Sturmian bounds for Li₂H₆¹¹⁺ as a piece of the triangular lattice

Nuclei 1–8, of charges 1, 1, 3, 1, 1, 3, 1, 1, are fixed in the xy plane at (0,1), (0,3), (1,0), (1,2), (2,1), (2,3), (3,0) and (3,2), with x in units of 0.4 and y in units of 0.4√3. An electron in ℝ³, at distances r₁, …, r₈ from them, has H = −½Δ − 1/r₁ − 1/r₂ − 3/r₃ − 1/r₄ − 1/r₅ − 3/r₆ − 1/r₇ − 1/r₈ in atomic units. We enclose its ground energy E.

Bounds are rounded outwards (lower ones down, upper ones up), and the ratios Mv/v up for E's lower bound and down for its upper one. Gaps and percentages of −E come from the printed bounds.

The point group C₂h makes the sites within {1,8}, {2,7}, {3,6} and {4,5} equivalent. The table gives the distances Rᵢⱼ, the potential of the other charges Zⱼ, and ⟨H⟩ (rounded up) in each nucleus's own 1s orbital. Distances, overlaps and matrices are shown rounded, but used unrounded.
site | to 1 | to 2 | to 3 | to 4 | to 5 | to 6 | to 7 | to 8 | Σ Zⱼ/Rᵢⱼ | 1s energy
1 | 0 | 1.39 | 0.8 | 0.8 | 0.8 | 1.6 | 1.39 | 1.39 | 10.3 | −7.99
2 | 1.39 | 0 | 2.12 | 0.8 | 1.6 | 0.8 | 2.4 | 1.39 | 8.90 | −7.22
3 | 0.8 | 2.12 | 0 | 1.39 | 0.8 | 2.12 | 0.8 | 1.6 | 6.99 | −11.3
4 | 0.8 | 0.8 | 1.39 | 0 | 0.8 | 0.8 | 1.6 | 0.8 | 11.5 | −8.47
Site 3 gives E ≤ −11.3, and merging all 12 units of charge gives E ≥ −72.

In the inner product of −½Δ + k²/2, k/rᵢ = Σₙ Pᵢₙ/n, where Pᵢₙ projects on the n² Sturmians of shell n about site i (hydrogen orbitals, all with exponent k). So H ≥ −k²/2 exactly when K = Σ ZᵢPᵢₙ/n is at most k (Birman–Schwinger). Past shell N, replacing 1/n by 1/(N+1) raises K and gives a lower bound on E, while replacing it by 0 gives an upper bound. As Σₙ Pᵢₙ = 1, either leaves a finite matrix.

For N = 1, K ≤ 6 + ½Σ ZᵢPᵢ₁, and that sum's nonzero eigenvalues are those of Mᵢⱼ = S(Rᵢⱼ)Zⱼ, with the overlap S(R) = (1+kR)e^(−kR). For a positive v, the top one lies between the least and greatest (Mv)ᵢ/vᵢ (Collatz–Wielandt). At k = 7.6, S(0.8) = 0.016 and the rest are under 0.0005. Here are M, with its columns summed over equivalent sites, and a v:
M | 1,8 | 2,7 | 3,6 | 4,5 | v | Mv/v
1 | 1.000 | 0.001 | 0.049 | 0.032 | 1 | 1.083
2 | 0.001 | 1.000 | 0.049 | 0.016 | 1 | 1.066
3 | 0.016 | 0.016 | 3.000 | 0.017 | 1 | 3.049
4 | 0.032 | 0.016 | 0.050 | 1.016 | 1 | 1.115
So K ≤ 6 + 3.049/2 ≤ 7.6, and E ≥ −28.88.
For the upper bound, K ≥ Σ ZᵢPᵢ₁. At k = 3.4, S(0.8) = 0.245, S(1.39) = 0.051, S(1.6) = 0.028, S(2.12) = 0.0061 and S(2.4) = 0.0026. Here are M, with its columns summed over equivalent sites, and a v:
M | 1,8 | 2,7 | 3,6 | 4,5 | v | Mv/v
1 | 1.051 | 0.103 | 0.819 | 0.490 | 6 | 3.483
2 | 0.103 | 1.003 | 0.754 | 0.273 | 5 | 3.467
3 | 0.273 | 0.251 | 3.018 | 0.296 | 13 | 3.400
4 | 0.490 | 0.273 | 0.889 | 1.245 | 7 | 3.511
So K reaches 3.400 ≥ 3.4, and E ≤ −5.78.

More shells, with k tuned, give these bounds in interval arithmetic. Only functions invariant under C₂h are needed, as the ground state is positive.
N | functions | tail 12/(N+1) | lower | upper | gap/(−E) | time
1 | 4 | 6 | −28.2 | −5.8 | 184% | 30 ms
2 | 16 | 4 | −18.2 | −7.9 | 85% | 20 ms
3 | 40 | 3 | −14.7 | −9.6 | 42% | 30 ms
4 | 80 | 12/5 | −13.3 | −10.8 | 21% | 40 ms
6 | 224 | 12/7 | −12.47 | −11.79 | 5.6% | 0.1 s
8 | 480 | 4/3 | −12.32 | −12.05 | 2.2% | 0.2 s
12 | 1456 | 12/13 | −12.242 | −12.159 | 0.68% | 2.2 s
13 | 1820 | 6/7 | −12.236 | −12.169 | 0.55% | 3.7 s
From N = 8 to 13 the gap falls like N^−2.9. The upper bound passes site 3's −11.3 by N = 6. An uncertified Ritz calculation in 398 Gaussians gives −12.210.

A cut only misprices the weight beyond it. Here, uncertified, are the N = 13 trial state's weights ⟨Pᵢₙ⟩ in percent, the Gaussians' ⟨1/rᵢ⟩ = −∂E/∂Zᵢ, and the same derivative of the N = 2 lower bound.
site | n=1 | 2 | 3 | 4 | 5 | n>5 | ⟨1/rᵢ⟩ | at N=2
1 | 8.1 | 23.0 | 27.1 | 18.0 | 10.9 | 12.9 | 1.16 | 1.98
2 | 2.9 | 13.4 | 23.9 | 17.5 | 12.3 | 30.0 | 0.894 | 1.98
3 | 26.3 | 15.0 | 11.4 | 10.4 | 10.6 | 26.3 | 1.47 | 3.88
4 | 15.9 | 27.0 | 25.2 | 15.0 | 7.9 | 9.0 | 1.38 | 1.99
So ⟨−½Δ⟩ ≈ −12.21 + 2×1.16 + 2×0.894 + 6×1.47 + 2×1.38 ≈ 3.5. Cutting only some sites from 8 shells to 2 drops the lower bound from −12.32 to −14.22 for {3,6} (16% of −E), −13.03 for {2,7} (5.8%), −12.84 for {1,8} (4.3%) and −12.74 for {4,5} (3.5%).

Changing the charge of {3,6}, at N = 8:
charge | E
0.75 | [−7.062, −7.050]
1.5 | [−8.582, −8.561]
2.25 | [−10.262, −10.195]
3 | [−12.32, −12.05]
3.75 | [−15.10, −14.26]
4.5 | [−18.8, −16.9]
E is concave in it, with slope −2⟨1/r₃⟩. So the chords from 3 to 2.25 and 3.75 prove 1.1 ≤ ⟨1/r₃⟩ ≤ 2.04.